Rydberg blockade on a 16-site patch of the maple-leaf lattice, at detuning Δ = 1

16 atoms sit on a triangular grid of spacing 1 (dots are empty):
 1   2   3   4   .
   5   6   .   7   8
 .   9  10  11  12
  13  14  15  16   .
A radius of 1.9 blockades 49 pairs. No such pair may be doubly excited. In units of half the Rabi frequency, H = −Σ σˣᵢ − Δk on the allowed configurations, where k counts excited atoms and Δ = 1. Bound the lowest energy E₀.

Bounds, including those on Hψ/ψ, ⟨k⟩ and the cliques' levels, are rounded outwards (lower ones down, upper ones up). Widths come from the printed bounds.

Keeping the blockade only inside the cliques {1,2,5,6}, {3,4,7}, {8}, {9,10,13,14}, {11,12,15,16} enlarges the space, which can only lower the energy. Each clique is then a superatom whose drive grows as √size, with lowest level −(1 + √(1 + 4×4))/2 > −2.562, −(1 + √(1 + 4×3))/2 > −2.303 and −(1 + √(1 + 4×1))/2 > −1.619, so E₀ ≥ −3×2.562 − 2.303 − 1.619 = −11.608.

Off-diagonal elements are ≤ 0, so E₀ ≥ min Hψ/ψ for any ψ > 0 (Barta). The N(k) configurations with k excitations leave at most F(k) atoms free to be excited. Take ψ = 0.74ᵏ. Then Hψ/ψ (last column) is lowest for an excited set that leaves the most free:
k | N | such a set | its free atoms | F | −k/0.74 − k − 0.74F ≥
0 | 1 | {} | {1…16} | 16 | −11.84
1 | 16 | {1} | {3,4,7…16} | 12 | −11.24
2 | 71 | {1,3} | {8,9,11…16} | 8 | −10.63
3 | 102 | {1,3,8} | {9,13,14,15,16} | 5 | −10.76
4 | 47 | {1,3,8,16} | {9,13,14} | 3 | −11.63
5 | 4 | {1,3,8,9,16} | {} | 0 | −11.76
So this ψ gives E₀ ≥ −11.84. From above, ψ = 0.75ᵏ weights the rows by N×0.5625ᵏ ≈ 1, 9, 22.5, 18.2, 4.71, 0.225. The unrounded weights give ⟨k⟩ ≥ 2.310, so E₀ ≤ −(1 + 2/0.75)⟨k⟩ ≤ −8.47.

Now let ψ be any function of k. Barta gives E₀ ≥ −11.11 if every ratio r(k) = ψ(k+1)/ψ(k) has F(k)r(k) ≤ 11.11 − k − k/r(k−1). Rounding each down:
  r(0) = 11.11/16 → 0.694
  r(1) = (11.11 − 1 − 1/0.694)/12 → 0.722
  r(2) = (11.11 − 2 − 2/0.722)/8 → 0.792
  r(3) = (11.11 − 3 − 3/0.792)/5 → 0.864
  r(4) = (11.11 − 4 − 4/0.864)/3 → 0.826
and finally 11.11 − 5 − 5/0.826 ≈ 0.057 ≥ 0. This is a tridiagonal eigenproblem with squared off-diagonals (k+1)F(k) = 16, 24, 24, 20, 15. Rayleigh's upper bound replaces F(k) by its mean (k+1)N(k+1)/N(k), giving 16, 2²×71/16 ≈ 17.8, 3²×102/71 ≈ 12.9, 4²×47/102 ≈ 7.37, 5²×4/47 ≈ 2.13.

Barta's and Rayleigh's bounds, each optimized separately, with parameters counted after symmetry and widths relative to the 4.1881 that driving provably gains below −5:
  ψ(k), from the two tridiagonal eigenvalues (5 parameters): [−11.1007, −8.5773], 60%
  a factor per excited atom (16 parameters): [−10.7452, −9.1314], 39%
  × a function of k (20 parameters): [−10.0084, −9.1463], 21%
  × a factor per free atom (35 parameters, 0.1 s): [−9.4071, −9.1828], 5.4%
  × pair factors at distance 2 in the blockade graph (86 parameters, 0.3 s): [−9.2415, −9.1869], 1.3%
  eigenvector (all 241 configurations): [−9.1882, −9.1881]

Elsewhere ψ(k) gives [−3.32, −3.02] at Δ = −4, [−8.33, −6.61] at Δ = 0, [−14.65, −11.60] at Δ = 2 and [−100.75, −100.10] at Δ = 20. For large Δ the ends approach −5Δ − 15/Δ and −5Δ − 2.13/Δ.